An exciton in an anisotropic sheet

The reduced masses along x and y are 1 and 2. In effective atomic units H = ½p_x² + 0.25p_y² − 1/r. Enclose E, the lowest level with even parity under x → −x and odd parity under y → −y, in the 2D continuum.

Bounds are rounded outwards (lower ones down, upper ones up). Gaps and percentages come from the printed numbers.

Lowering every inverse mass to 0.5 leaves a Coulomb level with n = 3/2, so E ≥ −1/(2·0.5·1.5²) ≥ −0.4445. From above, the trial function r e^(−λr) with n, abs(m) = 3/2, 1 has ⟨H⟩ = 0.3125λ² − (2/3)λ, and λ = 1.1 gives E ≤ −0.3552.

To prove E ≥ ε, show that H − ε has no negative eigenvalue. For a share t of the kinetic energy, write H − ε = [t(p² + λ²)/2 − 1/r] + W. The bracket is diagonal in the Sturmians, which are Coulomb functions with the common exponent λ and ⟨1/r⟩ = 1. Its entries are tλn − 1, with n = radial nodes + |m| + ½, so only the first few are negative. W is a sum of squares ‖Xψ‖². Projecting each Xψ on a few Sturmians can only lower it, and leaves a finite matrix (Bazley–Fox).

Take t = 0.5, λ = 1.25 and ε = −0.3907, so that W = 0.25p_x² + 0.000075. Drop the last term, which is positive. Let c₁ to c₁₂ be ψ's coefficients on (n, abs(m)) = (3/2, 1), (5/2, 1), (7/2, 1), (7/2, 3), (9/2, 1), (9/2, 3), (11/2, 1), (11/2, 3), (11/2, 5), (13/2, 1), (13/2, 3), (13/2, 5). The bracket is nonnegative on all others, and on these it gives
  −0.0625c₁² + 0.5625c₂² + 1.1875c₃² + 1.1875c₄² + 1.8125c₅² + 1.8125c₆² + 2.4375c₇² + 2.4375c₈² + 2.4375c₉² + 3.0625c₁₀² + 3.0625c₁₁² + 3.0625c₁₂².
Projected on n ≤ 11/2, the term in p_x² adds
  0.1155(c₁ + (65√3/207)c₂ − (7√6/207)c₃ − 1.497c₄ − (√10/23)c₅ − (2√70/23)c₆ − 0.2058c₇ − 0.4446c₈ − (5√21/207)c₁₀ − (√210/69)c₁₁)²
  + 0.1472(c₂ + (11√2/26)c₃ + 0.1545c₄ − (3√30/65)c₅ − (6√210/65)c₆ − (11√5/65)c₇ − 0.8175c₈ − (√7/13)c₁₀ − (3√70/65)c₁₁)²
  + 0.1653(c₃ + (√15/15)c₄ + (7√15/55)c₅ + (√105/55)c₆ − (√10/5)c₇ − (2√105/15)c₈ − (√14/11)c₁₀ − (6√35/55)c₁₁)²
  + 0.2674(c₄ + (9√7/77)c₆ − (√7/14)c₈ − (3√35/14)c₉ − (3√21/154)c₁₁ − 0.3822c₁₂)²
  + 0.1491(c₅ + (√7/7)c₆ − (√210/21)c₁₀ − (2√21/7)c₁₁)²
  + 0.2557(c₆ − (√3/6)c₁₁ − (√55/6)c₁₂)².
The sum has the diagonal 0.0530, 0.744, 1.41, 1.73, 2.01, 2.45, 2.53, 2.88, 2.87, 3.16, 3.44, 3.49. Eliminating c₁₂ down to c₁ gives the pivots 3.49, 3.43, 3.15, 2.86, 2.86, 2.51, 2.40, 1.99, 1.67, 1.36, 0.705, 0.029. With no negative pivots, E ≥ −0.3907.

Now every square is projected on n ≤ N + 1 and abs(m) ≤ max abs(m) + 1. The upper bound is Rayleigh–Ritz's on n ≤ N, with its own λ, and both are checked in interval arithmetic.
N | max abs(m) | functions | λ | t | lower | upper | gap/binding | seconds, given λ
3/2 | 1 | 1 | 1.3 | 0.45 | −0.381 | −0.355 | 0.071 | 0.04
5/2 | 2 | 2 | 1.2 | 0.49 | −0.3747 | −0.355 | 0.054 | 0.03
7/2 | 3 | 4 | 1.8 | 0.22 | −0.3698 | −0.36735 | 0.0067 | 0.04
11/2 | 5 | 9 | 2 | 0.18 | −0.36843 | −0.36801 | 0.0011 | 0.04
15/2 | 7 | 16 | 2.5 | 0.11 | −0.368212 | −0.368106 | 2.9e-4 | 0.04
21/2 | 10 | 30 | 2.5 | 0.11 | −0.368144 | −0.3681192 | 6.7e-5 | 0.05
29/2 | 11 | 54 | 3 | 0.081 | −0.3681260 | −0.36812204 | 1.1e-5 | 0.05
41/2 | 13 | 98 | 4 | 0.046 | −0.36812292 | −0.36812237 | 1.5e-6 | 0.06
57/2 | 16 | 168 | 5 | 0.029 | −0.368122491 | −0.368122406 | 2.3e-7 | 0.1
The binding energy obeys 0.368122406 ≤ −E ≤ 0.368122491, and relative gaps use its lower end. The earlier lower bounds fall short of the best upper one by 21% (heaviest mass) and 6.1% (the worked projection).

At N = 29/2 and ε = −0.3681260, W = 0.4595p_x² + 0.2095p_y² + 0.003626. Without the term in p_x², the bound is −0.64; without p_y², the bound is −1.21.

Keeping only the lowest angular momenta, at N = 29/2 and the same λ, with t searched afresh:
max abs(m) | its weight in ψ at N = 57/2 (uncertified) | lower | upper
1 | 0.98160 | −0.380 | −0.355
3 | 0.01806 | −0.36840 | −0.36776
5 | 3.3e-4 | −0.3681322 | −0.3681132
7 | 6.4e-6 | −0.3681262 | −0.36812183
9 | 1.3e-7 | −0.3681260 | −0.36812204

The best Ritz function's moments (uncertified), with the first trial's in brackets, are ⟨1/r⟩ ≈ 0.736 (0.733), ⟨x²⟩ ≈ 1.48 (1.03), ⟨y²⟩ ≈ 2.68 (3.10), ⟨p_x²⟩ ≈ 0.217 (0.302) and ⟨p_y²⟩ ≈ 1.04 (0.907).

Varying the mass along y:
mass along y | binding at least | at most
0.6 | 0.15030 | 0.15032
1.4 | 0.28500 | 0.28501
2 | 0.36812 | 0.36813
2.8 | 0.46507 | 0.46509

The sector's lowest level of H + gp_y² is concave in g, and its slope is the mean ⟨p_y²⟩. So the chords between lower bounds at ±g and E ≤ −0.368122406 enclose that mean.
g | lower at g | lower at −g | mean ≥ | ≤
0.07 | −0.308639500 | −0.462551384 | 0.84 | 1.35
0.007 | −0.361006871 | −0.375566976 | 1.016 | 1.064
0.0008 | −0.367293075 | −0.368956199 | 1.0366 | 1.0423